Weighted clusters for the spin-1 bilinear-biquadratic model on the breathing pyrochlore lattice, J = (−1, −0.5), b = 1.5

Spins 1 sit on the infinite breathing pyrochlore lattice. Its 3D cell has four sites (A1 to A4), and A2(0,0,1) is A2 shifted by (0,0,1) cells. Each cell's twelve bonds form two symmetry classes:
class 1, J₁ = −1: A1–A2, A1–A3, A1–A4, A2–A3, A2–A4, A3–A4 (making tetrahedra)
class 2, J₂ = −0.5: A1–A2(0,0,1), A1–A3(0,−1,0), A1–A4(−1,0,0), A2–A3(0,−1,−1), A2–A4(−1,0,−1), A3–A4(−1,1,0) (making tetrahedra)
H = Σ J [Sᵢ·Sⱼ + b (Sᵢ·Sⱼ)²] counts each bond once, with b = 1.5 and ħ = 1. Bound the ground-state energy per site, e.

Bounds are rounded outwards (lower ones down, upper ones up), and a tiny safety margin can shift even round values. Gaps and percentages come from the printed numbers.

Let c₁, c₂ be the means of ⟨S·S⟩ over each class and q₁, q₂ those of ⟨(S·S)²⟩ over each class. Then e = −1.5 c₁ − 0.75 c₂ − 2.25 q₁ − 1.125 q₂. One bond has S·S = −2, −1, 1 at total spin 0, 1, 2, with levels −4, −0.5, −2.5 in class 1; −2, −0.25, −1.25 in class 2. Term by term, e ≥ −(3/2) × 4 − (3/2) × 2 = −9.0000.

Any state bounds e from above. These repeat a unit along the given cell vectors, perhaps with commuting or disjoint gates on top, so that interval arithmetic can evaluate them on the infinite lattice.
optimized unit | repeated by | e ≤
four unentangled spins | (1,0,0) (0,1,0) (0,0,1) | −6.75 + 10⁻⁶
one 8-site cluster | (1,0,0) (0,1,2) (0,1,0) | −6.8745
two 8-site clusters joined by four 3-site gates | (1,1,1) (1,−1,1) (1,−1,−1) | −6.8827

For Anderson's cluster bound, spread one cell's total couplings, −6 for c₁, −3 for c₂, −9 for q₁ and −4.5 for q₂, over the matching terms in a cluster, to make an operator W. Averaged over its symmetry copies, ⟨W⟩ = 4e in the ground state, so e ≥ λ/4 for its lowest eigenvalue λ. The weights can be tuned, and other terms added with weights that cancel over equivalent places, since neither changes that average. These are six of 34 clusters tried with tuned weights, each the best trade-off of bound and simplicity in its size range, except V, picked as a weaker contrast:
I, a class-1 triangle with one of its ten neighbours: A1, A2, A4, A3(0,−1,−1)
II, A1 with four of its six neighbours: A1, A2, A3, A4, A2(0,0,1)
III, A1 with its six neighbours: A1, A2, A3, A4, A2(0,0,1), A3(0,−1,0), A4(−1,0,0)
IV, a class-1 bond with six of its eight neighbours: A1, A2, A3, A4, A3(0,−1,0), A4(−1,0,0), A3(0,−1,−1), A4(−1,0,−1)
V, a class-1 bond with four of its eight neighbours and two further sites: A1, A2, A3, A4, A1(0,0,−1), A2(0,0,1), A3(1,−1,0), A4(−1,1,0)
VI, a class-1 bond with its eight neighbours: A1, A2, A3, A4, A1(0,0,−1), A2(0,0,1), A3(0,−1,0), A4(−1,0,0), A3(0,−1,−1), A4(−1,0,−1)

The table has certified lower bounds on e, with the number of free weights in brackets. The gap is from a row's best bound to the best trial state's energy, relative to 2.3827, that state's depth below the infinite-temperature energy −4.5.
cluster | sites | bonds by class | equal weights | tuned weights | added pair terms | added four-site terms | gap | seconds
I | 4 | 3+1 | −7.6251 | −7.5001 (2) | none free | none free | 26% | <0.1
II | 5 | 6+1 | −7.3768 | −7.2414 (6) | none free | −7.2414 (7) | 15% | 0.1
III | 7 | 6+6 | −7.1995 | −7.0974 (4) | none free | none free | 9.0% | 0.2
IV | 8 | 6+6 | −7.2318 | −7.0978 (6) | −7.0978 (8) | −7.0978 (14) | 9.0% | 2
V | 8 | 6+4 | −7.1365 | −7.1365 (2) | none free | −7.1365 (3) | 11% | 0.2
VI | 10 | 6+12 | −7.1735 | −7.0398 (10) | −7.0358 (16) | not run | 6.4% | 18
On VI, tuned weights close 46% of the gap from −7.1735 and added pair terms 1.4%. The 7 sites of III beat the 8 of V by 0.0391.

Number the sites of VI from 1 to 10. Each row's terms share its weight evenly.
for | terms | equal weight | mean in a ground state of that W | tuned weight
c₁ | 1–2 | −1 | −0.458 | −8.16
c₁ | 1–3, 1–4, 2–3, 2–4 | −4 | −0.508 | 1.89
c₁ | 3–4 | −1 | −0.589 | 0.27
c₂ | 1–6, 2–5 | −0.5 | −0.120 | −1.51
c₂ | 1–7, 1–8, 2–9, 2–10 | −1 | −0.120 | −3.03
c₂ | 5–9, 5–10, 6–7, 6–8 | −1 | −0.600 | 1.01
c₂ | 7–8, 9–10 | −0.5 | −0.600 | 0.53
q₁ | 1–2 | −1.5 | 2.454 | −8.98
q₁ | 1–3, 1–4, 2–3, 2–4 | −6 | 2.505 | −0.1
q₁ | 3–4 | −1.5 | 2.589 | 0.08
q₂ | 1–6, 2–5 | −0.75 | 1.960 | −2.11
q₂ | 1–7, 1–8, 2–9, 2–10 | −1.5 | 1.960 | −4.23
q₂ | 5–9, 5–10, 6–7, 6–8 | −1.5 | 2.600 | 1.21
q₂ | 7–8, 9–10 | −0.75 | 2.600 | 0.63
Equal weights let q₂ be 1.960 on 1–7 but 2.600 on the equivalent 7–8. Tuning gives these two terms the weights −1.1 and 0.32, and both means become 2.164 in a mixture of the tuned W's lowest states. For total Sᶻ = 0, 1, 2, 3, 4, W's lowest levels are −28.1593, −28.1574, −28.0579, −27.9517, −27.7383, and no other sector goes below the least of them. With these rounded weights, interval Cholesky factorization proves W ≥ −28.1593, so e ≥ −7.0399. The table's −7.0398 comes from a separate certificate, with the weights tuned to seven decimals.

The best lower bound is the table's entry for VI with added pair terms, whose certificate isn't printed. So −7.0358 ≤ e ≤ −6.8827, which is 0.1327 to 0.2858 below the unentangled state's −6.75.
uncertified mean | optimum of cluster VI | best trial state | difference × coefficient in e
c₁ | −0.3438 | −0.2815 | −0.0935
c₂ | −0.1615 | −0.0496 | −0.0839
q₁ | 2.3438 | 2.2781 | 0.1478
q₂ | 2.1324 | 1.9702 | 0.1825
The last column adds up to 0.1529, which differs from cluster VI's gap of 0.1531 owing to rounding.

Retuning cluster III, without added terms, at other values of b gives these bounds, beside its uncertified means:
b | e ≥ | c₁ | c₂ | q₁ | q₂
0 | −2.2501 | 1.00 | 1.00 | 1.00 | 1.00
0.5 | −3.3751 | 1.00 | 1.00 | 1.00 | 1.00
1 | −4.5001 | 0.26 | 0.26 | 1.74 | 1.74
2 | −9.7168 | −0.39 | −0.26 | 2.39 | 2.22
2.5 | −12.3434 | −0.41 | −0.26 | 2.40 | 2.20
3.5 | −17.6044 | −0.42 | −0.25 | 2.42 | 2.18
Used as a trial state at another b, the original ground state has energy e + (−1.5 q₁ − 0.75 q₂)(b − 1.5), which can't be below that row's bound. Since e ≤ −6.8827, b = 3.5 gives 1.5 q₁ + 0.75 q₂ ≤ (−17.6044 + 6.8827)/(−2) ≤ 5.361 and b = 1 gives 1.5 q₁ + 0.75 q₂ ≥ (−4.5001 + 6.8827)/0.5 ≥ 4.765.